The saturation field of a Heisenberg magnet on a graph of six sites and eleven bonds

Site i has spin sᵢ and spin vector Sᵢ (ħ = 1). When −BΣᵢ Sᵢᶻ is added, the fully polarized state is a ground state exactly when B ≥ B*. Enclose B* for
  (a) H = S₁·S₂ + S₁·S₃ + S₁·S₄ + S₂·S₃ + S₂·S₄ + S₂·S₅ + S₃·S₅ + S₃·S₆ + S₄·S₅ + S₄·S₆ + S₅·S₆, with spin 1/2 on sites 1, 2, 5 and 6; 1 on sites 3 and 4
  (b) H = 2S₁·S₂ + 2S₁·S₃ + 2S₁·S₄ + S₂·S₃ + S₂·S₄ + S₂·S₅ + S₃·S₅ + 2S₃·S₆ + S₄·S₅ + 2S₄·S₆ + 2S₅·S₆, with all spins 3/2
  (c) H = S₁·S₂ + S₁·S₃ + S₁·S₄ + S₂·S₃ + S₂·S₄ + S₂·S₅ + S₃·S₅ + S₃·S₆ + S₄·S₅ + S₄·S₆ + S₅·S₆, with spin 5/2 on sites 1, 2, 5 and 6; 1/2 on sites 3 and 4

Bounds are rounded outwards (lower ones down, upper ones up). Percentages come from the rounded numbers as printed.

(a) Put nᵢ = sᵢ − Sᵢᶻ ≥ 0 and let J be the couplings. Counted from the polarized state, the energy is Σ Jnᵢnⱼ + Σ (B − Σⱼ Jsⱼ)nᵢ plus the transverse exchange. With |A|² = A†A, that exchange is the cross part of W/2, where
  W = (1/3)|3S₁⁺ + S₂⁺ + S₃⁺ + S₄⁺|² + (1/3)|S₃⁺ + S₄⁺ + S₅⁺ + 3S₆⁺|² + (1/3)|S₂⁺ + 2S₃⁺ − S₄⁺ + S₅⁺|² + |S₂⁺ + S₄⁺ + S₅⁺|² + (1/3)|S₂⁺ − S₅⁺|².
The rest of W is Σ κᵢSᵢ⁻Sᵢ⁺, and Sᵢ⁻Sᵢ⁺ = nᵢ(2sᵢ + 1 − nᵢ) ≤ 2sᵢnᵢ. Both W and Σ Jnᵢnⱼ are nonnegative and can be dropped. So no number of flips lowers the energy once B ≥ Σⱼ Jsⱼ + κᵢsᵢ at every site:
site | Σⱼ Jsⱼ | κᵢ | field
1 | 5/2 | 3 | 4
2 | 3 | 1/3 + 1/3 + 1 + 1/3 = 2 | 4
3 | 2 | 1/3 + 1/3 + 4/3 = 2 | 4
4 | 2 | 1/3 + 1/3 + 1/3 + 1 = 2 | 4
5 | 3 | 1/3 + 1/3 + 1 + 1/3 = 2 | 4
6 | 5/2 | 3 | 4
So B* ≤ 4.

One magnon, made by Σ uᵢSᵢ⁻, lowers the energy if B < Σ Jsᵢsⱼ(uᵢ − uⱼ)²/Σ sᵢuᵢ². With u = (1, 1, −1, −1, 1, 1),
  B* ≥ [4·2²]/[4·1²] = 4. The bounds meet, so B* = 4.

(b) Now
  W = |2S₁⁺ + S₂⁺ + S₃⁺ + S₄⁺|² + (1/4)|4S₂⁺ + S₅⁺|² + |S₃⁺ + S₄⁺ + S₅⁺ + 2S₆⁺|² + (15/4)|S₅⁺|² + 2|S₃⁺ − S₄⁺|².
It is enough that B reach these fields:
site | Σⱼ Jsⱼ | κᵢ | field
1 | 9 | 4 | 15
2 | 15/2 | 1 + 4 = 5 | 15
3 | 9 | 1 + 1 + 2 = 4 | 15
4 | 9 | 1 + 1 + 2 = 4 | 15
5 | 15/2 | 1/4 + 1 + 15/4 = 5 | 15
6 | 9 | 4 | 15
So B* ≤ 15.

With u = (1, 0, −1, −1, 0, 1),
  B* ≥ [18·1² + 18·2²]/[6·1²] = 15. The bounds meet, so B* = 15.

(c) Now
  W = (1/3)|3S₁⁺ + S₂⁺ + S₃⁺ + S₄⁺|² + (1/3)|S₃⁺ + S₄⁺ + S₅⁺ + 3S₆⁺|² + (1/3)|S₂⁺ + 2S₃⁺ − S₄⁺ + S₅⁺|² + |S₂⁺ + S₄⁺ + S₅⁺|² + (1/3)|S₂⁺ − S₅⁺|².
It is enough that B reach these fields:
site | Σⱼ Jsⱼ | κᵢ | field
1 | 7/2 | 3 | 11
2 | 6 | 1/3 + 1/3 + 1 + 1/3 = 2 | 11
3 | 10 | 1/3 + 1/3 + 4/3 = 2 | 11
4 | 10 | 1/3 + 1/3 + 1/3 + 1 = 2 | 11
5 | 6 | 1/3 + 1/3 + 1 + 1/3 = 2 | 11
6 | 7/2 | 3 | 11
So B* ≤ 11.

With u = (−1, −1, 8, 8, −1, −1),
  B* ≥ [10·9²]/[10·1² + 8²] = 405/37 ≥ 10.9459.

Hence 10.9459 ≤ B* ≤ 11, a gap of 0.49% of the lower bound. Numerically (uncertified) B* ≈ 11.0000, so the lower bound has all of the slack.